A two-dimensional donor with Rashba coupling, in a Zeeman field

In effective atomic units, H = ½p² + (σ_xp_y − σ_yp_x) − ½σ_z − 1/r, with Pauli matrices σ. Enclose E, the lowest level with J_z = L_z + σ_z/2 = −1/2, in the 2D continuum.

Bounds, including intermediate ones, are rounded outwards (lower ones down, upper ones up), and each ε up to which W ≥ 0 is proved is rounded down. Gaps and percentages come from the printed numbers.

Without the attraction, H₀ has the lowest band ½p² − √(p_y² + p_x² + 0.5²). At its minimum the spin makes an angle with the field whose cosine is 0.5, and the energy is E₀ = −1²/2 − 0.5²/2 = −0.625.

Absorbing the coupling into a matrix gauge field costs at most (1 + 1)/2, so the diamagnetic inequality gives E ≥ −2 − 1 − 0.5 = −3.5. Giving 0.33p² to the attraction puts its lowest level in this sector, n = 1/2, at −2/0.66. Then the band of H₀ − 0.33p² starts at −1²/0.68 − 0.34·0.5²/2 ≥ −1.514. Together, E ≥ −4.545. From above, the trial function e^(−λr) with n, m, spin = 1/2, 0, ↓ has ⟨H⟩ = 0.5λ² − 2λ + 0.5, and λ = 2 gives E ≤ −1.5.

To prove E ≥ ε, show that H − ε has no negative eigenvalue. For a share t of the kinetic energy, write H − ε = [t(p² + λ²)/2 − 1/r] + W. The bracket is diagonal in the Sturmians, which are Coulomb functions with the common exponent λ and ⟨1/r⟩ = 1. Its entries are tλn − 1, with n = radial nodes + |m| + ½, so only the first few are negative. If W ≥ 0, then W ≥ WP(PWP)⁻¹PW for any projector P (Aronszajn), and with P on a few Sturmians that leaves a finite matrix. For one function φ, with w = ⟨s, Wφ⟩ on each Sturmian s, the determinant changes sign, so that one negative eigenvalue is lifted, if ⟨φ, Wφ⟩ + Σw²/(tλn − 1) < 0. Sturmians left out of a table have w = 0.

Take t = 0.6, λ = 2.2 and ε = −2.78. Then the band of H₀ − 0.3p² starts at −1²/0.8 − 0.4·0.5²/2 = −1.3. That is at least ε + tλ²/2 = −1.328, so W ≥ 0. For the single Sturmian φ with n, m, spin = 1/2, 0, ↓,
  Wφ = [0.44/r + 0.36 + (σ_xp_y − σ_yp_x) − ½σ_z]φ.
The table has each operator's element between s and φ at λ = 1. By scaling, w is their sum with the weights 0.36/2.2 ≈ 0.16364, 1 and −0.5/2.2 ≈ −0.22727, plus 0.44 for s = φ.
s (n, m, spin) | overlap | σ_xp_y − σ_yp_x | σ_z | w | tλn − 1 | w²/(tλn − 1)
1/2, 0, ↓ | 1/2 | 0 | −1/2 | 0.63546 | −0.34 | −1.1877
3/2, 0, ↓ | −1/2 | 0 | 1/2 | −0.19546 | 0.98 | 0.038984
3/2, −1, ↑ | 0 | −√2/2 | 0 | −0.70711 | 0.98 | 0.51021
The last column and ⟨φ, Wφ⟩ = 0.63546 add up to −0.0030 < 0. That lifts the bracket's only negative entry, so E ≥ −2.78.

A mixture φ = Σ c·s does better, at t = 0.49, λ = 2.5 and ε = −2.65. Then the band of H₀ − 0.245p² starts at −1²/1.02 − 0.51·0.5²/2 ≥ −1.04415. That covers ε + tλ²/2 = −1.11875. With ⟨X⟩ for ⟨s, Xφ⟩ at λ = 2.5,
  w = ⟨s, Wφ⟩ = 1.275·n·c − 0.475⟨1⟩ + ⟨σ_xp_y − σ_yp_x⟩ − 0.5⟨σ_z⟩.
s (n, m, spin) | c | ⟨1⟩ | ⟨σ_xp_y − σ_yp_x⟩ | ⟨σ_z⟩ | w | tλn − 1 | w²/(tλn − 1)
1/2, 0, ↓ | 4 | 0.80000 | −0.70711 | −0.80000 | 1.8629 | −0.3875 | −8.9559
3/2, 0, ↓ | 0 | −0.80000 | 0 | 0.80000 | −0.020000 | 0.8375 | 4.78e-4
3/2, −1, ↑ | 1 | 0.60000 | −2.8284 | 0.60000 | −1.5009 | 0.8375 | 2.6898
5/2, 0, ↓ | 0 | 0 | 0.70711 | 0 | 0.70711 | 2.0625 | 0.24243
5/2, −1, ↑ | 0 | −0.34641 | 0 | −0.34641 | 0.33775 | 2.0625 | 0.0553
Here Σ cw = 5.951 and the last column sums to −5.968. Their total is negative, so E ≥ −2.65.

Now P takes all Sturmians with n ≤ N. The upper bound is Rayleigh–Ritz's in the same shells, with its own λ, and both are checked in interval arithmetic.
N | functions | λ | t | lower | upper | gap/binding | seconds, given λ
1/2 | 1 | 2.3 | 0.58 | −2.78 | −1.5 | 0.64 | 0.009
3/2 | 3 | 2.2 | 0.577 | −2.636 | −2.579 | 0.029 | 0.01
5/2 | 5 | 2.3 | 0.549 | −2.61973 | −2.6154 | 0.0022 | 0.01
9/2 | 9 | 2.3 | 0.549 | −2.6189327 | −2.618914 | 9.4e-6 | 0.01
13/2 | 13 | 2.3 | 0.54 | −2.618929636 | −2.618929570 | 3.3e-8 | 0.009
The binding energy obeys 1.993929570 ≤ E₀ − E ≤ 1.993929636, and relative gaps use its lower end. The earlier lower bounds fall short of the best upper one by 44% (diamagnetic inequality), 96.6% (shared kinetic energy), 8.1% (one-function projection) and 1.6% (mixture).

Perturbation theory from −2 adds 0.5 at first order, and −1 (|m| = 1) at second order. Its total, −2.500, is above the best upper bound by 6.0% of the binding energy.

At N = 5/2 and λ = 2.3, a small t leaves more Sturmians with tλn < 1, and a large t makes W ≥ 0 fail sooner:
t | 1/(tλ) | W ≥ 0 is proved up to ε = | lower
0.05 | 8.70 | −0.778 | none found
0.1 | 4.35 | −0.933 | none found
0.3 | 1.45 | −1.596 | −2.6284
0.549 | 0.792 | −2.618 | −2.61973
0.77 | 0.565 | −4.240 | −4.24

The best Ritz function's moments (uncertified), with the first trial's in brackets, are ⟨1/r⟩ ≈ 3.86 (4.00), ⟨r⟩ ≈ 0.522 (0.500), ⟨σ_xp_y − σ_yp_x⟩ ≈ −1.80 (0) and ⟨σ_z⟩ ≈ −0.429 (−1.00). The weights of abs(m) = 0 and 1 are 0.7146 and 0.2854.

Other levels, bounded the same way:
sector | level | lower | upper | level − E ≥ | ≤
J_z = 1/2 | 1 | −3.2208 | −3.2207 | −0.6019 | −0.6017
J_z = 3/2 | 1 | −1.2358 | −1.2357 | 1.3831 | 1.3833
J_z = −3/2 | 1 | −1.1164 | −1.1163 | 1.5025 | 1.5027

Varying a factor on the coupling:
factor | E₀ | binding at least | at most
0.3 | −0.5 | 1.1402 | 1.1403
0.7 | −0.5 | 1.6240 | 1.6241
1 | −0.625 | 1.9939 | 1.9940
1.4 | −1.044 | 2.3740 | 2.3743